Five particles of charge −1 and four of charge 2 in a parabolic dot, at coupling 0.083

In the 3D continuum and in oscillator units, H = Σ (pᵢ² + rᵢ²)/2 + 0.083Σ qᵢqⱼ/rᵢⱼ, with each pair counted once, q = −1 for five particles and q = 2 for four, and no exchange symmetry imposed. Bound the lowest energy E.

Final and intermediate bounds are rounded outwards (lower ones down, upper ones up). Gaps come from the printed numbers.

1. Hall and Post's identity. Σ pᵢ² = ((Σ pᵢ)² + Σ (pᵢ − pⱼ)²)/9, and the same holds for positions. A pair has r = rᵢⱼ, −i∇ = (pᵢ − pⱼ)/2 and g = (9/2)qᵢqⱼ times the coupling. H is the centre of mass, at 3/2, plus 2/9 of a sum over pairs of h = −∇² + r²/4 + g/r, with g = 0.3735 for ten −− pairs, 1.494 for six ++ pairs and −0.747 for 20 +− pairs. Replacing each h by its lowest level bounds E from below. That is an s level, so only s levels count here. At g = 0 the first two are 3/2 and 7/2. In the first, ⟨1/r⟩ = √(2/π), which is between 0.79788 and 0.79789, ⟨r⟩ is twice that, and 1/r has the variance 1 − 2/π < 0.3634.

2. Shared kinetic energy and Bazley. An attraction can take a share t of the kinetic energy, which makes a hydrogen atom at −g²/(4t) and leaves an oscillator scaled by √(1 − t). By Cauchy–Schwarz, a repulsion lifts the lowest level by at least g/⟨r⟩, up to the next s level (Bazley).
g = 0.3735: h ≥ 1.5 + min(0.3735/(2·0.79789), 2) ≥ 1.7340
g = 1.494: h ≥ 1.5 + min(1.494/(2·0.79789), 2) ≥ 2.4362
g = −0.747: h ≥ 1.5·√0.6 − 0.747²/(4·0.4) ≥ 0.8131
So E ≥ 3/2 + (20/9)·1.7340 + (4/3)·2.4362 + (40/9)·0.8131 ≥ 12.215.

3. Temple's inequality. In the ground state at g = 0, h has the mean 3/2 + g√(2/π) and the variance g²(1 − 2/π). If the mean is below the second s level, the lowest is at least mean − variance/(second − mean). A repulsion only raises levels, and for an attraction, Weyl's inequality bounds the second s level by the oscillator's second plus the atom's first.
g = 0.3735: the second s level is at least 3.5, and the mean is between 1.7980 and 1.7981, so h ≥ 1.7980 − 0.3634·0.3735²/(3.5 − 1.7981) ≥ 1.7682.
g = 1.494: the second s level is at least 3.5, and the mean is between 2.6920 and 2.6921, so h ≥ 2.6920 − 0.3634·1.494²/(3.5 − 2.6921) ≥ 1.6880, and step 2's value stays.
g = −0.747: the second s level is at least 3.5·√0.74 − 0.747²/(4·0.26) ≥ 2.474, and the mean is between 0.9039 and 0.9040, so h ≥ 0.9039 − 0.3634·0.747²/(2.474 − 0.9040) ≥ 0.7747, and step 2's value stays.
So E ≥ 3/2 + (20/9)·1.7682 + (4/3)·2.4362 + (40/9)·0.8131 ≥ 12.291.

4. A squeezed Gaussian. Any state's mean energy bounds E from above. Take the ground state without charges, and multiply the variance of each relative (Jacobi) mode by some u, which makes its energy 0.75(u + 1/u). A pair whose variance is multiplied by s has ⟨1/r⟩ = √(2/π)/√s. A like pair has its group's factor. The variance of a +− pair comes from each particle's offset from its group's centre, with the share (n − 1)/(2n) for a group of n, and the rest from the centres' separation. Take u = 0.97 for the four modes within the negative charges, 1.05 for the three modes within the positive charges and 0.8 for the motion of one sign against the other. A +− pair's variance is then multiplied by 0.4·0.97 + (3/8)·1.05 + 0.225·0.8 = 0.96175.
The relative oscillators give 0.75·(4·(0.97 + 1/0.97) + 3·(1.05 + 1/1.05) + 0.8 + 1/0.8) ≤ 12.0457, and the charges 0.083·√(2/π)·(10/√0.97 + 24/√1.05 − 40/√0.96175) ≤ −0.4776. So E ≤ 3/2 + 12.0457 − 0.4776 ≤ 13.069.

Result: 12.291 ≤ E ≤ 13.069. Relative to the attraction in the free ground state, 20·0.166·√(2/π) ≈ 2.65, the gaps are 32.2% (shared kinetic energy and Bazley) and 29.4% (Temple). So the charges lower the energy from 27/2.

Second case. H = Σ (pᵢ² + rᵢ²)/2 + 0.11Σ qᵢqⱼ/rᵢⱼ, with each pair counted once, q = −1 for five particles and q = 2 for four, and no exchange symmetry imposed.

1. Hall and Post's identity. H is the centre of mass, at 3/2, plus 2/9 of a sum over pairs of h = −∇² + r²/4 + g/r, with g = 0.495 for ten −− pairs, 1.98 for six ++ pairs and −0.99 for 20 +− pairs.

2. Shared kinetic energy and Bazley.
g = 0.495: h ≥ 1.5 + min(0.495/(2·0.79789), 2) ≥ 1.8101
g = 1.98: h ≥ 1.5 + min(1.98/(2·0.79789), 2) ≥ 2.7407
g = −0.99: h ≥ 1.5·√0.5 − 0.99²/(4·0.5) ≥ 0.5706
So E ≥ 3/2 + (20/9)·1.8101 + (4/3)·2.7407 + (40/9)·0.5706 ≥ 11.712.

3. Temple's inequality.
g = 0.495: the second s level is at least 3.5, and the mean is between 1.8949 and 1.8950, so h ≥ 1.8949 − 0.3634·0.495²/(3.5 − 1.8950) ≥ 1.8394.
g = 1.98: the second s level is at least 3.5, and the mean is between 3.0798 and 3.0799, so h ≥ 3.0798 − 0.3634·1.98²/(3.5 − 3.0799) ≥ −0.3115, and step 2's value stays.
g = −0.99: the second s level is at least 3.5·√0.66 − 0.99²/(4·0.34) ≥ 2.122, and the mean is between 0.7100 and 0.7101, so h ≥ 0.7100 − 0.3634·0.99²/(2.122 − 0.7101) ≥ 0.4577, and step 2's value stays.
So E ≥ 3/2 + (20/9)·1.8394 + (4/3)·2.7407 + (40/9)·0.5706 ≥ 11.777.

4. A squeezed Gaussian. Take u = 0.96 for the four modes within the negative charges, 1.06 for the three modes within the positive charges and 0.8 for the motion of one sign against the other. A +− pair's variance is then multiplied by 0.4·0.96 + (3/8)·1.06 + 0.225·0.8 = 0.9615.
The relative oscillators give 0.75·(4·(0.96 + 1/0.96) + 3·(1.06 + 1/1.06) + 0.8 + 1/0.8) ≤ 12.0502, and the charges 0.11·√(2/π)·(10/√0.96 + 24/√1.06 − 40/√0.9615) ≤ −0.6385. So E ≤ 3/2 + 12.0502 − 0.6385 ≤ 12.912.

Result: 11.777 ≤ E ≤ 12.912. Relative to the attraction in the free ground state, 20·0.22·√(2/π) ≈ 3.51, the gaps are 34.2% (shared kinetic energy and Bazley) and 32.3% (Temple). So the charges lower the energy from 27/2.

Third case. H = Σ (pᵢ² + rᵢ²)/2 + 0.16Σ qᵢqⱼ/rᵢⱼ, with each pair counted once, q = −1 for five particles and q = 2 for four, and no exchange symmetry imposed.

1. Hall and Post's identity. H is the centre of mass, at 3/2, plus 2/9 of a sum over pairs of h = −∇² + r²/4 + g/r, with g = 0.72 for ten −− pairs, 2.88 for six ++ pairs and −1.44 for 20 +− pairs.

2. Shared kinetic energy and Bazley.
g = 0.72: h ≥ 1.5 + min(0.72/(2·0.79789), 2) ≥ 1.9511
g = 2.88: h ≥ 1.5 + min(2.88/(2·0.79789), 2) ≥ 3.3047
g = −1.44: h ≥ 1.5·√0.36 − 1.44²/(4·0.64) = 0.09
So E ≥ 3/2 + (20/9)·1.9511 + (4/3)·3.3047 + (40/9)·0.09 ≥ 10.642.

3. Temple's inequality.
g = 0.72: the second s level is at least 3.5, and the mean is between 2.0744 and 2.0745, so h ≥ 2.0744 − 0.3634·0.72²/(3.5 − 2.0745) ≥ 1.9422, and step 2's value stays.
g = 2.88: the second s level is at least 3.5, and the mean is between 3.7979 and 3.7980, which is too weak for Temple's inequality, so step 2's value stays.
g = −1.44: the second s level is at least 3.5·√0.53 − 1.44²/(4·0.47) ≥ 1.445, and the mean is between 0.3510 and 0.3511, so h ≥ 0.3510 − 0.3634·1.44²/(1.445 − 0.3511) ≥ −0.3379, and step 2's value stays.
So Temple's inequality gains nothing here.

4. A squeezed Gaussian. Take u = 0.94 for the four modes within the negative charges, 1.1 for the three modes within the positive charges and 0.74 for the motion of one sign against the other. A +− pair's variance is then multiplied by 0.4·0.94 + (3/8)·1.1 + 0.225·0.74 = 0.955.
The relative oscillators give 0.75·(4·(0.94 + 1/0.94) + 3·(1.1 + 1/1.1) + 0.74 + 1/0.74) ≤ 12.1005, and the charges 0.16·√(2/π)·(10/√0.94 + 24/√1.1 − 40/√0.955) ≤ −0.9873. So E ≤ 3/2 + 12.1005 − 0.9873 ≤ 12.614.

Result: 10.642 ≤ E ≤ 12.614. The gap is 38.6% of the attraction in the free ground state, 20·0.32·√(2/π) ≈ 5.11. So the charges lower the energy from 27/2.